How much do the electrons of Ni⁸⁺ repel?

Ni⁸⁺ (calcium-like nickel) has 20 electrons and a fixed nucleus, with H = Σᵢ(−½∇ᵢ² − 28/rᵢ) + W (continuum, nonrelativistic, atomic units), where W sums 1/rᵢⱼ over 190 pairs. Bound ⟨W⟩ and ⟨Σ1/rᵢ⟩ in an exact ground state, of energy E.

Bounds are rounded outwards (lower ones down, upper ones up). The gap and percentages come from the printed numbers.

The Hartree–Fock determinant [Ar] 3d² ³F gives E ≤ −1485.3. So for any number t, a lower bound L on H + tW gives, in the ground state, t⟨W⟩ ≥ L − E ≥ L + 1485.3. Smearing the 20 electrons to Gaussians of width s lowers their repulsion, and their difference from a screening charge (charges q shaped like exp(−r²/a²)) has a positive Coulomb energy. Dropping that square gives Onsager's inequality W ≥ Σᵢu(rᵢ) − D, with u(r) = maxₛ[Σq erf(r/√(a² + s²))/r − 1/(√(2π)s)] and D = ΣΣqq′/√(π(a² + a′²)). That leaves independent electrons, whose lowest levels we add up. At t = 0, (q, a) = (2, 0.058), (6.9, 0.18), (11, 0.6) gives D ≤ 473.73 (the unrounded sum of self-energies near 27.5, 106, 80.5 and cross terms near 82.3, 41.2, 137). At a few radii, with one term for each Gaussian and the smeared electron's self-energy last, adding the terms as rounded:

r | best s | u(r) | screened charge 28 − ru
0.05 | 0.043 | 26.9 + 41.1 + 20.6 − 9.3 = 79.3 | 24.0
0.1 | 0.060 | 18.2 + 37.5 + 20.4 − 6.6 = 69.5 | 21.1
0.2 | 0.095 | 9.9 + 28.8 + 19.7 − 4.2 = 54.2 | 17.2
0.5 | 0.21 | 4.00 + 13.65 + 16.15 − 1.90 = 31.90 | 12.1
1 | 0.41 | 2.00 + 6.89 + 10.43 − 0.97 = 18.35 | 9.7
2 | 0.93 | 1.00 + 3.44 + 5.44 − 0.43 = 9.45 | 9.1

Lower bounds on the filled levels of −½∇² − 28/r + u are 1s² −313.82, 2s² −45.21, 2p⁶ −41.05, 3s² −11.33, 3p⁶ −9.95, 3d² −7.55, so E ≥ −1061.82 − 473.73 ≥ −1535.6. That gap, 50.3 or 3.4% of the upper bound's size, gets divided by t, so t can't be small, while a large t distorts the atom.

The ground state's kinetic energy is |E| (virial theorem), so rescaling it gives the sharper 2|E| − t⟨W⟩ ≤ 2√(|E||L|). As |E| − √(|E||L|) grows with |E| here, 1485.3 may stand for |E|. The table shows both versions.

t | L | ⟨W⟩, plain | ⟨W⟩, rescaled
−1 | −2003.6 | ≤ 519 | ≤ 480
−0.95 | −1977.2 | ≤ 518 | ≤ 481
−0.7 | −1849.6 | ≤ 521 | ≤ 492
−0.5 | −1753.1 | ≤ 536 | ≤ 514
−0.2 | −1618.5 | ≤ 666 | ≤ 652
0.15 | −1477.2 | ≥ 54 | ≥ 54
0.3 | −1422.4 | ≥ 209 | ≥ 211
0.5 | −1356.6 | ≥ 257 | ≥ 263
0.7 | −1298.7 | ≥ 266 | ≥ 275
1 | −1226.8 | ≥ 258 | ≥ 270
1.5 | −1137.9 | ≥ 231 | ≥ 247

At t = −1, the repulsion is gone, and L = −28²(2/2 + 8/8 + 10/18). Hence ⟨W⟩ ≤ 2(1485.3 − √(1485.3 × 2003.6))/(−1) ≤ 480.

At t = 0.7, with u and D multiplied by 1.7, (q, a) = (2.2, 0.063), (7.3, 0.22), (8.3, 0.96) gives 1.7D ≤ 554.09 (the unrounded sum of self-energies near 52.1, 164, 48.7 and cross terms near 135, 36.4, 118) and, per electron, the lower bounds 1s² −283.04, 2s² −26.09, 2p⁶ −20.52, 3s² −1.30, 3p⁶ −0.10, 2 at the edge of the continuum −0.01, so H + tW ≥ −744.60 − 554.09 ≥ −1298.7. Hence ⟨W⟩ ≥ 2(1485.3 − √(1485.3 × 1298.7))/0.7 ≥ 275.

So 275 ≤ ⟨W⟩ ≤ 480, around the determinant's 436. The width is 47% of that value and 4.1 times the energy gap, and rescaling removed 19% of the plain interval. The virial theorem also gives 28⟨Σ1/rᵢ⟩ = ⟨W⟩ + 2|E|, so ⟨Σ1/rᵢ⟩ is between (275 + 2970.6)/28 ≥ 115.9 and (480 + 3071.2)/28 ≤ 126.9. The determinant has 2 × 27.52 + 2 × 5.98 + 6 × 5.92 + 2 × 2.03 + 6 × 1.93 + 2 × 1.77 ≈ 121.7, subshell by subshell. The ratio of repulsion to nuclear attraction, ⟨W⟩/(⟨W⟩ + 2|E|), lies between 0.082 and 0.140.